Ground-state conditions on ⟨Z⟩ for the spin-1/2 XY model in a field on the simple cubic lattice, h = 3.5

Spins 1/2 with Pauli matrices X, Y, Z sit on the infinite simple cubic lattice. Its 3D cell has one site (A), and A(1,0,0) is A shifted by (1,0,0) cells. Each cell's three bonds are equivalent, with J = 1: A–A(1,0,0), A–A(0,1,0), A–A(0,0,1).
H = Σ J (XᵢXⱼ + YᵢYⱼ) − h Σ Zᵢ counts each bond once, with h = 3.5. Bound m, the mean of ⟨Z⟩ over the sites, from both sides, for every periodic state that has the least energy per site, e.

Bounds and ranges are rounded outwards (lower ends down, upper ends up), and a tiny safety margin can shift even round values. Widths and percentages come from the printed numbers.

Let t be the mean of ⟨XX + YY⟩ over the bonds and m that of ⟨Z⟩ over the sites. Then e = 3t − 3.5 m. Averaged over spin rotations about z, a bond has ⟨XX⟩ = ⟨YY⟩ = t/2. A ground state is stationary, ⟨[H, O]⟩ = 0 for any local O. It is also stable, ⟨P†[H, P]⟩ ≥ 0, as no local operator P can lower its energy (Bratteli–Kishimoto–Robinson). Both conditions are linear in the state, so they survive averaging over symmetries.

Call A site 0 and its neighbours A(1,0,0), A(−1,0,0), A(0,1,0), A(0,−1,0), A(0,0,1), A(0,0,−1) sites 1 to 6. Then
  [H, X₀]/2i = −3.5 Y₀ − Z₀Y₁ − Z₀Y₂ − Z₀Y₃ − Z₀Y₄ − Z₀Y₅ − Z₀Y₆
  [H, Y₀]/2i = 3.5 X₀ + Z₀X₁ + Z₀X₂ + Z₀X₃ + Z₀X₄ + Z₀X₅ + Z₀X₆
For P = aX₀ + ibY₀, stability reads a²(3.5 m − 3t) + 2ab(−3.5) + b²(3.5 m − 3t) ≥ 0 for all real a and b. In particular a = ±b gives 7m − 6t − 7 ≥ 0 and 7m − 6t + 7 ≥ 0.

Any state bounds e from above. These repeat a unit along the given cell vectors, perhaps with commuting or disjoint gates on top, so that interval arithmetic can evaluate them on the infinite lattice.
optimized unit | repeated by | e ≤
two unentangled spins | (1,1,0) (1,0,1) (0,1,1) | −4.0208
two spins with 6 commuting gates exp(−iθSᶻSᶻ), one a bond, in local axes | (1,1,0) (1,0,1) (0,1,1) | −4.0840
one 16-site cluster | (2,−2,0) (1,1,2) (1,1,−2) | −4.0613
one 16-site cluster joined by four 4-site gates | (2,−2,0) (1,1,2) (1,1,−2) | −4.0793

The matrix ⟨P†Q⟩ over any list of operators is positive semidefinite in every state. A ground state averaged over symmetries keeps its energy, so entries can be equated under translations and 48 point operations, and many vanish or coincide by spin symmetries and time reversal. Optimizing over the remaining entries, or moments, is a semidefinite program, whose dual certificate is verified in interval arithmetic. The list is centred on A, with 1 included, and reach is the sum of an operator's sites' distances from the centre, in bonds. This positivity uses X, Y, Z to reach 2 (75); H's own bond strings to reach 1 (12); other Pauli strings on bonds to reach 1 (42); products of spins two steps apart to reach 2 (297). Stability uses X, Y, Z to reach 2 (75); bond strings to reach 1 (54). The equations come from those short products O of two listed operators whose commutator needs no new moment. Each row minimizes and maximizes m, and also e where no trial energy is assumed.
row | constraints | moments | equations | m | width, of the possible 2 | e | seconds for m
1 | positivity, and e at most the unentangled state's | 212 | 0 | 0.315 to 0.740 | 21% | ≥ −4.1587 | 2
2 | positivity, and e at most the best trial state's | 212 | 0 | 0.369 to 0.683 | 16% | ≥ −4.1587 | 3
3 | positivity and stationarity, with no trial state | 212 | 2 | −1.000 to 1.000 | 100% | −4.1587 to 4.1587 | 2
4 | row 3, and stability for P on one site | 212 | 2 | 0.075 to 1.000 | 46% | −4.1587 to −3.4999 | 2
5 | row 3, and stability for sums of one-site operators | 233 | 2 | 0.309 to 0.953 | 32% | −4.1587 to −3.4999 | 2
6 | row 5, with bond strings in those sums | 325 | 14 | 0.415 to 0.949 | 27% | −4.1584 to −3.4999 | 3
7 | row 6 without stationarity | 325 | 0 | 0.413 to 0.949 | 27% | −4.1584 to −3.4999 | 4
8 | row 6, and e at most the best trial state's | 325 | 14 | 0.429 to 0.657 | 11% | ≥ −4.1584 | 3
9 | row 8 with longer lists | 773 | 32 | 0.447 to 0.623 | 8.8% | ≥ −4.1394 | 9

Row 9 takes X, Y, Z to reach 3 (189); H's own bond strings to reach 3 (72) for positivity and X, Y, Z to reach 3 (189) for stability. The trial energy alone (row 2) leaves a window of 0.314, stability and stationarity alone (row 6) leave 0.534, and together (row 8) they leave 0.228. With no wavefunction at all, the conditions prove e ≤ −3.4999, which is weaker than even the unentangled state.

The rows' certificates aren't printed. Row 9 gives the best lower bound on e, and a trial state the best upper one. So −4.1394 ≤ e ≤ −4.0840, which is 0.0632 to 0.1186 below the unentangled state's −4.0208. Diagonalizing 16 sites with periods (2,2,0) (2,−1,1) (1,−1,−2) gives an uncertified −4.1864, which the lower bound rules out for the infinite lattice.
The result is 0.447 ≤ m ≤ 0.623, from row 9. The unentangled state has 0.583, and the best trial state has 0.546. Row 8 also bounds other symmetry-averaged means:
mean | proved range
t | −0.861 to −0.595
XX on A–A(1,1,0) (2 steps apart) | 0.276 to 0.401
XX on A–A(2,0,0) (2 steps apart) | 0.254 to 0.418
XX on A–A(1,1,1) (3 steps apart) | −0.425 to −0.245
XX on A–A(2,1,0) (3 steps apart) | −0.415 to −0.252
XX on A–A(2,1,1) (4 steps apart) | 0.226 to 0.430

At other fields, row 6 needs no trial state to give:
h | m | e | width of e's range, relative to its lower end
0.5 | −0.320 to 0.559 | −3.2736 to −0.6749 | 79%
1.5 | −0.032 to 0.703 | −3.4202 to −1.4999 | 56%
2.5 | 0.212 to 0.821 | −3.7132 to −2.4999 | 33%
4.5 | 0.619 to 1.000 | −4.7665 to −4.4999 | 5.6%
5.5 | 0.821 to 1.000 | −5.5472 to −5.4999 | 0.85%
7.5 | 0.999 to 1.000 | −7.5007 to −7.4993 | 0.019%